Two-electron density-matrix bounds for HBCH with B–C at 2.3 Å, (7e, 8o)

The model geometry is linear, with these bond lengths in Å: B–C 1.36; B–H1 1.19; C–H2 1.08. From there B–C is set to 2.3 Å, the pieces moving rigidly. H is the Coulomb Hamiltonian of 7 electrons in the 8 natural orbitals of a ²B₁ CASSCF/STO-3G solution, with 3 inner orbitals (3 a₁) kept full. This finite model is defined by its integrals in double precision, and its lower bounds say nothing about the continuum.

Orbitals (C2v labels; main atomic weights):
1 (a₁): σ(C–H2); H2 1s 45%, C 2s 35%
2 (a₁): σ(B–C); C 2p 27%, C 2s 26%, B 2p 24%
3 (b₂): π(B–C); C 2p 50%, B 2p 50%
4 (b₁): C 2pπ
5 (b₂): π*(B–C); B 2p 50%, C 2p 50%
6 (a₁): σ*(B–C); B 2s 30%, C 2s 26%, B 2p 22%
7 (a₁): σ*(C–H2); H2 1s 51%, C 2p 35%
8 (b₁): B 2pπ

The determinant Φ with occupations |22210000⟩ and unpaired spins up lies at −62.3218 hartree. E is H's lowest doublet eigenvalue, in millihartree (mEh) from there, and −E will be called the correlation energy. How closely does each positivity condition bound E, and what does it forbid?

Energy bounds are rounded outwards (lower ones down, upper ones up). The gaps and percentages that follow come from the printed numbers, and are rounded down where marked ≥.

⟨H⟩ is linear in the one- and two-electron density matrices (the moments), so its minimum under conditions that every state obeys is a lower bound, here certified in interval arithmetic. The minimizing moments are called the optimum. With annihilators a, occupations n = a†a and their total N, ⟨B†B⟩ ≥ 0 for any linear combination B of monomials aa (D), a†a† (Q) or a†a (G). For aaa (T1) or a†aa (T2), the three-electron terms cancel in ⟨B†B + BB†⟩ ≥ 0. With S_z = S = 1/2, the sum rules are ⟨X(N↑ − 4)⟩ = ⟨X(N↓ − 3)⟩ = ⟨XS₊⟩ = 0 for X = 1 or a†a. They fix 6 ↑↑, 12 ↑↓ and 3 ↓↓ electron pairs, and 6, 20 and 10 hole pairs. The 876 distinct moments fill blocks of these sizes.
operators | A₁ | A₂ | B₁ | B₂
D, Q, ΔS_z = 0 | 24 | 8 | 16 | 16
D, Q, ΔS_z = ±1 | 8 | 4 | 8 | 8
G, ΔS_z = 0 | 48 | 16 | 32 | 32
G, ΔS_z = ±1 | 24 | 8 | 16 | 16
T1, ΔS_z = ±1/2 | 64 | 48 | 56 | 56
T1, ΔS_z = ±3/2 | 12 | 16 | 14 | 14
T2, ΔS_z = ±1/2 | 224 | 144 | 184 | 184
T2, ΔS_z = ±3/2 | 64 | 48 | 56 | 56

H couples Φ by V = 207 mEh to a function with occupations |22012000⟩ that lies Δ = 133 above it, so those two alone reach about Δ/2 − √(V² + Δ²/4) = −151. Full CI (588 ²B₁ functions) gives a state Ψ with the leading weights |22210000⟩ 0.414, |22012000⟩ 0.193, |22111000⟩ 0.161, |21111100⟩ 0.077, |21210100⟩ 0.037, |20210200⟩ 0.031 and occupations 1.975, 1.713, 1.245, 0.997, 0.748, 0.296, 0.023, 0.004. With such a weight, Φ may lie well above the Hartree–Fock determinant, which would make relative gaps look smaller. Another doublet has practically the same energy, so an optimum may resemble a mixture of states more than Ψ. Ψ proves E ≤ −298.73 and is numerically exact, so a lower bound's gap to that is its own slack. Among cheaper upper bounds, CISD (78 functions) gives −243, CISDT (248 functions) gives −270 and CISDTQ (460 functions) gives −297.08, with excitations counted by orbital occupations.

In the ladder, Pauli caps each spin orbital at one electron. An eigenvalue is the least value of a condition's mean square over B with coefficients of norm 1, and the last column has those below −10⁻⁵ of the next two conditions, at each optimum.
conditions | E ≥ | gap | gap over −E | seconds | eigenvalues
D | −3461 | 3162.27 | 1059% | 0.5 | Q −2.5, G −8.8
D+Pauli | −2412 | 2113.27 | 707% | 0.5 | Q −1.0, G −4.4
DQ | −1515 | 1216.27 | 407% | 0.4 | G −2.1, T1 −0.49
DG | −335.3 | 36.57 | 12% | 0.6 | Q −0.078, T1 −0.080
DQG | −324.5 | 25.77 | 8.6% | 0.7 | T1 −0.038, T2 −0.041
DQG+T1 | −312.95 | 14.22 | 4.8% | 1.2 | T2 −0.015
DQG+T2 | −302.00 | 3.27 | 1.1% | 7.6 | T1 −0.00080
DQG+T1+T2 | −301.98 | 3.25 | 1.1% | 8.2 | –

D alone lets orbital 1 [σ(C–H2)] hold 3.36 electrons, and Pauli closes 33% of the D gap.

The D+Pauli optimum violates Q, for example on orbital 1 [σ(C–H2)]. For B = a†₁↑a†₁↓, B†B = (1−n₁↑)(1−n₁↓) = 1 − n₁↑ − n₁↓ + n₁↑n₁↓ has the mean 0.008 in Ψ, but −0.937 in that optimum. In all, Q closes 42% of the D+Pauli gap. Imposing this inequality alone gives E ≥ −2140, or 30% of the gain from Q.

The DQ optimum violates G, for example on orbitals 4 [C 2pπ] and 8 [B 2pπ]. For B = a†₈↑a₄↓, B†B = n₄↓(1−n₈↑) = n₄↓ − n₄↓n₈↑ has the mean 0.162 in Ψ, but −1.005 in that optimum. In all, G closes 98% of the DQ gap. Imposing this inequality alone gives E ≥ −1506, or 0.8% of the gain from G. All of G on these 2 orbitals gives E ≥ −1483, or 2.7% of that gain.

The DG optimum violates Q, for example on orbitals 2 [σ(B–C)] and 6 [σ*(B–C)]. Take B₁ = a†₆↑a†₆↓ and B₂ = a†₂↑a†₂↓.
rounded mean of | Ψ | DG
B₁†B₁ = (1−n₆↑)(1−n₆↓) = 1 − n₆↑ − n₆↓ + n₆↑n₆↓ | 0.780 | 0.753
B₂†B₂ = (1−n₂↑)(1−n₂↓) = 1 − n₂↑ − n₂↓ + n₂↑n₂↓ | 0.073 | 0.043
B₁†B₂ = a₆↓a₆↑a†₂↑a†₂↓ = a†₂↑a†₂↓a₆↓a₆↑ | −0.235 | −0.243
In the last column the cross term's size exceeds the Cauchy–Schwarz limit √(0.753×0.043) = 0.180. For B = B₁ + 3B₂, ⟨B†B⟩ = 0.753 + 9×0.043 − 6×0.243 = −0.318, against 0.027 in Ψ. In all, Q closes 30% of the DG gap. Imposing this 2×2 block alone gives E ≥ −333.7, or 15% of the gain from Q. All of Q on these 2 orbitals gives E ≥ −333.7, or 15% of that gain.

The DQG optimum violates T1, for example on orbitals 2 [σ(B–C)], 4 [C 2pπ], 6 [σ*(B–C)] and 8 [B 2pπ]. Take B₁ = a₈↓a₄↑a₂↑ and B₂ = a₆↓a₆↑a₂↑ (braces are anticommutators).
rounded mean of | Ψ | DQG
{B₁†, B₁} = n₂↑n₄↑n₈↓ + (1−n₂↑)(1−n₄↑)(1−n₈↓) = 1 − n₂↑ − n₄↑ − n₈↓ + n₂↑n₄↑ + n₂↑n₈↓ + n₄↑n₈↓ | 0.012 | 0.258
{B₂†, B₂} = n₂↑n₆↑n₆↓ + (1−n₂↑)(1−n₆↑)(1−n₆↓) | 0.005 | 0.003
{B₁†, B₂} = [n₂↑ + (1−n₂↑)]a†₄↑a†₈↓a₆↓a₆↑ = a†₄↑a†₈↓a₆↓a₆↑ | 0.000 | 0.061
In the last column the cross term's size exceeds the Cauchy–Schwarz limit √(0.258×0.003) = 0.028. For B = B₁ − 3B₂, ⟨B†B + BB†⟩ = 0.258 + 9×0.003 − 6×0.061 = −0.081, against 0.057 in Ψ. In all, T1 closes 45% of the DQG gap. Imposing this 2×2 block alone gains next to nothing. All of T1 on these 4 orbitals gives E ≥ −324.0, or 4.3% of the gain from T1.

The DQG optimum violates T2, for example on orbitals 2 [σ(B–C)], 3 [π(B–C)], 4 [C 2pπ], 5 [π*(B–C)] and 6 [σ*(B–C)]. Take B₁ = a†₄↓a₆↑a₂↑ and B₂ = a†₄↓a₅↑a₃↑.
rounded mean of | Ψ | DQG
{B₁†, B₁} = n₂↑(1−n₄↓)n₆↑ + (1−n₂↑)n₄↓(1−n₆↑) = n₄↓ − n₂↑n₄↓ + n₂↑n₆↑ − n₄↓n₆↑ | 0.028 | 0.038
{B₂†, B₂} = n₃↑(1−n₄↓)n₅↑ + (1−n₃↑)n₄↓(1−n₅↑) | 0.029 | 0.000
{B₁†, B₂} = [(1−n₄↓) + n₄↓]a†₂↑a†₆↑a₅↑a₃↑ = a†₂↑a†₆↑a₅↑a₃↑ | −0.011 | −0.015
In the last column B₂ has a mean square of about zero, which by Cauchy–Schwarz leaves no room for such a cross term. For B = B₁ + 2B₂, ⟨B†B + BB†⟩ = 0.038 + 4×0.000 − 4×0.015 = −0.022, against 0.100 in Ψ. In all, T2 closes 87% of the DQG gap. Imposing this 2×2 block alone gains next to nothing. All of T2 on these 5 orbitals gives E ≥ −323.5, or 4.4% of the gain from T2.

The DQG+T1 optimum violates T2, for example on orbitals 1 [σ(C–H2)], 6 [σ*(B–C)] and 7 [σ*(C–H2)]. Take B₁ = a†₇↑a₇↓a₁↓ and B₂ = a†₆↑a₇↓a₁↓.
rounded mean of | Ψ | DQG+T1
{B₁†, B₁} = n₁↓(1−n₇↑)n₇↓ + (1−n₁↓)n₇↑(1−n₇↓) = n₇↑ − n₁↓n₇↑ + n₁↓n₇↓ − n₇↑n₇↓ | 0.0061 | 0.0055
{B₂†, B₂} = n₁↓(1−n₆↑)n₇↓ + (1−n₁↓)n₆↑(1−n₇↓) | 0.0028 | 0.0010
{B₁†, B₂} = −[n₁↓n₇↓ − (1−n₁↓)(1−n₇↓)]a†₆↑a₇↑ = (1 − n₁↓ − n₇↓)a†₆↑a₇↑ | 0.0020 | 0.0034
In the last column the cross term's size exceeds the Cauchy–Schwarz limit √(0.0055×0.0010) = 0.0023. For B = B₁ − 2B₂, ⟨B†B + BB†⟩ = 0.0055 + 4×0.0010 − 4×0.0034 = −0.0041, against 0.0093 in Ψ. In all, T2 closes 77% of the DQG+T1 gap. Imposing this 2×2 block alone gains next to nothing. All of T2 on these 3 orbitals gives E ≥ −312.93, or 0.2% of the gain from T2.

The optima's moments, here and above, are uncertified. In this selection, n with no arrow counts both spins, and S is an orbital's spin.
rounded mean of | Ψ | DQG+T1+T2 | DQG+T1 | DQG | DQ
n₁ | 1.975 | 1.972 | 1.966 | 1.959 | 1.159
n₂ | 1.713 | 1.718 | 1.744 | 1.743 | 1.058
n₃ | 1.245 | 0.947 | 0.969 | 0.993 | 0.897
n₄ | 0.997 | 1.014 | 1.000 | 0.999 | 0.859
n₅ | 0.748 | 0.540 | 0.485 | 0.471 | 0.868
n₆ | 0.296 | 0.311 | 0.354 | 0.336 | 0.747
n₇ | 0.023 | 0.025 | 0.028 | 0.034 | 0.507
n₈ | 0.004 | 0.473 | 0.454 | 0.465 | 0.905
a†₅↑a†₅↓a₃↓a₃↑ | −0.344 | −0.172 | −0.163 | −0.160 | −0.847
a†₆↑a†₆↓a₂↓a₂↑ | −0.235 | −0.229 | −0.224 | −0.229 | −0.055
a†₇↑a†₇↓a₁↓a₁↑ | −0.074 | −0.075 | −0.079 | −0.093 | 0.010
S₄·S₅ | −0.087 | 0.006 | 0.007 | −0.003 | 0.005
S₃·S₄ | −0.085 | 0.028 | 0.030 | 0.031 | 0.008

So −301.98 ≤ E ≤ −298.73. CISD provably holds at least 243/324.5 ≥ 74.8% of the correlation energy by DQG, and 243/301.98 ≥ 80.4% by DQG+T1+T2.